Delsarte–Yudin bounds for 93 particles on the sphere S² with the Riesz repulsion 1/r⁵

N = 93 classical particles lie on the unit sphere in ℝ³, and r is the chord between two. The energy E sums 1/r⁵ over all 4278 pairs, and E₀ is its minimum.

Bounds are rounded outwards (lower ones down, upper ones up). Gaps come from the printed bounds, and shares of the gap are rounded so that they add up.

With t = x·y = 1 − r²/2, a pair has f(t) = 1/(2 − 2t)^(5/2). The zonal polynomials of S² are P₁ = t, P₂ = (3t² − 1)/2, P₃ = (5t³ − 3t)/2, P₄ = (35t⁴ − 30t² + 3)/8, P₅ = (63t⁵ − 70t³ + 15t)/8, P₆ = (231t⁶ − 315t⁴ + 105t² − 5)/16, … By the addition theorem, each structure factor S_k = 1 + (2/93) Σ_pairs P_k(t) is a sum of squares. For h = Σ c_k P_k,
E = 4324.5 c₀ − 46.5 h(1) + Σ_pairs (f − h) + 46.5 Σ_(k≥1) c_k S_k,
so E₀ ≥ 4324.5 c₀ − 46.5 h(1) if h ≤ f and c₁, c₂, … ≥ 0.

Where should h touch f? The uniform moments are ⟨t^j⟩ = 0, 1/3, 0, 1/5, 0, 1/7, 0, 1/9, 0, … If S₁ to S_m vanished, a particle's 92 partners would have Σ t^j = 93⟨t^j⟩ − 1 = −1, 30, −1, 88/5, −1, 86/7, −1, 28/3, −1, … up to j = m. Rule m, the Gauss or Radau quadrature for these sums, puts w partners at each root t of a polynomial. As f's derivatives are nonnegative, its Hermite interpolant there is an h ≤ f. Each has c_k ≥ 0, and proves E₀ ≥ 46.5 Σ w f. The last column is the rule's own 1 + Σ w P_(m+1)(t), which no real configuration can make negative. The table skips some m, and its entries are calculated from the unrounded t and w.
m | polynomial | t (w) | f(t) | lower bound | S_(m+1)
1 | 92t + 1 | −0.011 (92) | 0.1721 | 736 | −45
2 | (t + 1)(91t − 29) | −1 (22.99), 0.319 (69.01) | 0.03125, 0.4614 | 1513 | −49
3 | 89t² + 2t − 29 | −0.582 (45.97), 0.560 (46.03) | 0.05614, 1.374 | 3061 | −34
4 | (t + 1)(145t² − 54t − 29) | −1 (10.21), −0.298 (47.11), 0.671 (34.68) | 0.03125, 0.09206, 2.839 | 4795 | −36
5 | 140t³ + 5t² − 82t − 1 | −0.777 (25.52), −0.012 (40.84), 0.754 (25.65) | 0.04197, 0.1715, 5.880 | 7387 | −28
7 | 2695t⁴ + 140t³ − 2250t² − 60t + 219 | −0.863 (15.96), −0.349 (29.92), 0.322 (29.94), 0.838 (16.19) | 0.03731, 0.08365, 0.4671, 16.73 | 13388 | −24
12 | degree 7 | −1 (1.86), −0.857 (10.88), −0.549 (17.33), −0.137 (20.35), 0.298 (19.37), 0.669 (14.66), 0.910 (7.57) | 0.03125, 0.03761, 0.05923, 0.1283, 0.4275, 2.811, 73.65 | 28425 | −17
16 | degree 9 | −1 (1.06), −0.918 (6.35), …, 0.490 (13.4), 0.746 (10.23), 0.922 (6.02) | 0.03125, 0.03472, …, 0.9496, 5.428, 104.0 | 32659 | −2.9
17 | degree 9 | −0.977 (2.78), −0.875 (6.69), …, 0.495 (13.15), 0.747 (10.12), 0.922 (6) | 0.03217, 0.03670, …, 0.9734, 5.499, 104.5 | 32704 | 11
At m = 18, the rule has a root outside (−1, 1). Rule 17 has S₁₉ = 14, S₂₀ = −10, S₂₁ = −1.7, S₂₂ = 1.2, S₂₃ = −1.5.

For an explicit h of degree 5, round the nodes to −0.8, −0.8, 0, 0, 0.8, 0.8 (doubled where h is tangent). Calculated unrounded and shown to 4 decimals, f's divided differences are
order 0: 0.0407, 0.0407, 0.1768, 0.1768, 9.8821, 9.8821
order 1: 0.0565, 0.1701, 0.4419, 12.1317, 123.5265
order 2: 0.1421, 0.3398, 14.6122, 139.2435
order 3: 0.2471, 8.9203, 155.7892
order 4: 5.4207, 91.7931
order 5: 53.9827
h = 0.0407 + 0.0565(t + 0.8) + 0.1421(t + 0.8)² + 0.2471(t + 0.8)²t + 5.4207(t + 0.8)²t² + 53.9827(t + 0.8)²t²(t − 0.8)
= 0.1768 + 0.4419t − 23.6324t² − 25.6287t³ + 48.6069t⁴ + 53.9827t⁵
= 2.0207 + 8.2002 P₁ + 12.0204 P₂ + 13.7408 P₃ + 11.1101 P₄ + 6.8549 P₅.
Here f − h = (t + 0.8)²t²(t − 0.8)² f⁽⁶⁾(ξ)/720 ≥ 0, h(1) = 53.947 and E₀ ≥ 6229.

Rule 17 violates S₂₀ ≥ 0. Linear programs go further, with h ≤ f proved in interval arithmetic.
degree | k > 17 held at S_k ≈ 0 | nearest shells t (w) with w ≥ 0.01, uncertified | lower bound | next S_k ≤ −0.002 (k ≤ 44) | seconds
20 | 20 | 0.496 (13.08), 0.747 (10.1), 0.922 (6) | 32710 | S₂₁ = −12 | 0.1
21 | 20, 21 | 0.499 (12.87), 0.748 (10.06), 0.922 (5.99) | 32724 | S₂₂ = −10 | 0.1
22 | 20, 21, 22 | 0.506 (12.13), 0.749 (9.96), 0.922 (5.98) | 32745 | S₂₃ = −7.1 | 0.1
23 | 20, 21, 22, 23 | 0.525 (9.78), 0.75 (9.8), 0.922 (5.97) | 32768 | S₂₄ = −6.3 | 0.08
44 | 19, 20, 21, 22, 23, 24, 25, 26, 27, 28, 29, 33, 34, 35, 38, 39, 40, 41, 42, 43, 44 | 0.704 (5.35), 0.775 (5.56), 0.923 (5.85) | 32952 | – | 0.2

The best of 1000 numerical descents has, numerically, the point group C2, 47 kinds of site and the Delaunay coordinations 5 (×12), 6 (×81), with t from −1 to 0.935. Its verified energy gives 32952 ≤ E₀ ≤ 33730. Relative to the upper bound, the gap is 98% at degree 1, 96% at 2, 91% at 3, 86% at 4, 78% at 5, 60% at 7, 16% at 12, 3.2% at 16, 3.0% at 17, 3.0% at 20, 3.0% at 21, 2.9% at 22, 2.9% at 23 and 2.3% at 44.

Of the remaining gap of 778, Σ (f − h) supplies 58.4% (all shares are uncertified, and from unrounded values). Here the trial's pairs are assigned to the relaxed optimum's nearest shell in t, for the first 7 of 20:
r | partners, relaxed | partners, trial | share of gap
0.392 | 5.85 | 5.91 | 54.5%
0.672 | 5.56 | 5.68 | 2.9%
0.769 | 5.35 | 5.44 | 0.4%
0.997 | 9.53 | 7.1 | 0.1%
1.059 | 1.07 | 3.72 | under 0.1%
1.121 | 4.00 | 4.24 | under 0.1%
1.277 | 8.26 | 5.81 | under 0.1%
The S_k supply 41.6%, with 20.7% from those that the next table leaves out. Forbidding P_k at degree 44 adds the last column to the relative gap. A 0 means zero within the solvers' tolerance.
k | c_k | relaxed S_k | trial S_k | share of gap | loss
1 | 53.2 | 0 | 7.0×10⁻⁷ | under 0.1% | 97%
2 | 81.3 | 0 | 0.00056 | 0.3% | 95%
13 | 17.4 | 0 | 0.037 | 3.9% | 11%
15 | 4.20 | 0 | 0.019 | 0.5% | 3.3%
16 | 1.23 | 0 | 0.35 | 2.6% | 0.61%
17 | 0 | 2.2 | 4.9 | 0% | 0
18 | 0 | 13 | 7.4 | 0% | 0
19 | 0.582 | 0 | 1.2 | 4.2% | 0.085%
20 | 1.36 | 0 | 0.32 | 2.6% | 0.40%
21 | 1.97 | 0 | 0.57 | 6.8% | 0.36%

No slack term can exceed the gap, so a ground state has every r ≥ 0.24 (by interval bounds on the last f − h; the trial's least is 0.360) and S₁ ≤ 778/(46.5c₁) ≤ 0.32, or |Σx| ≤ 5.5.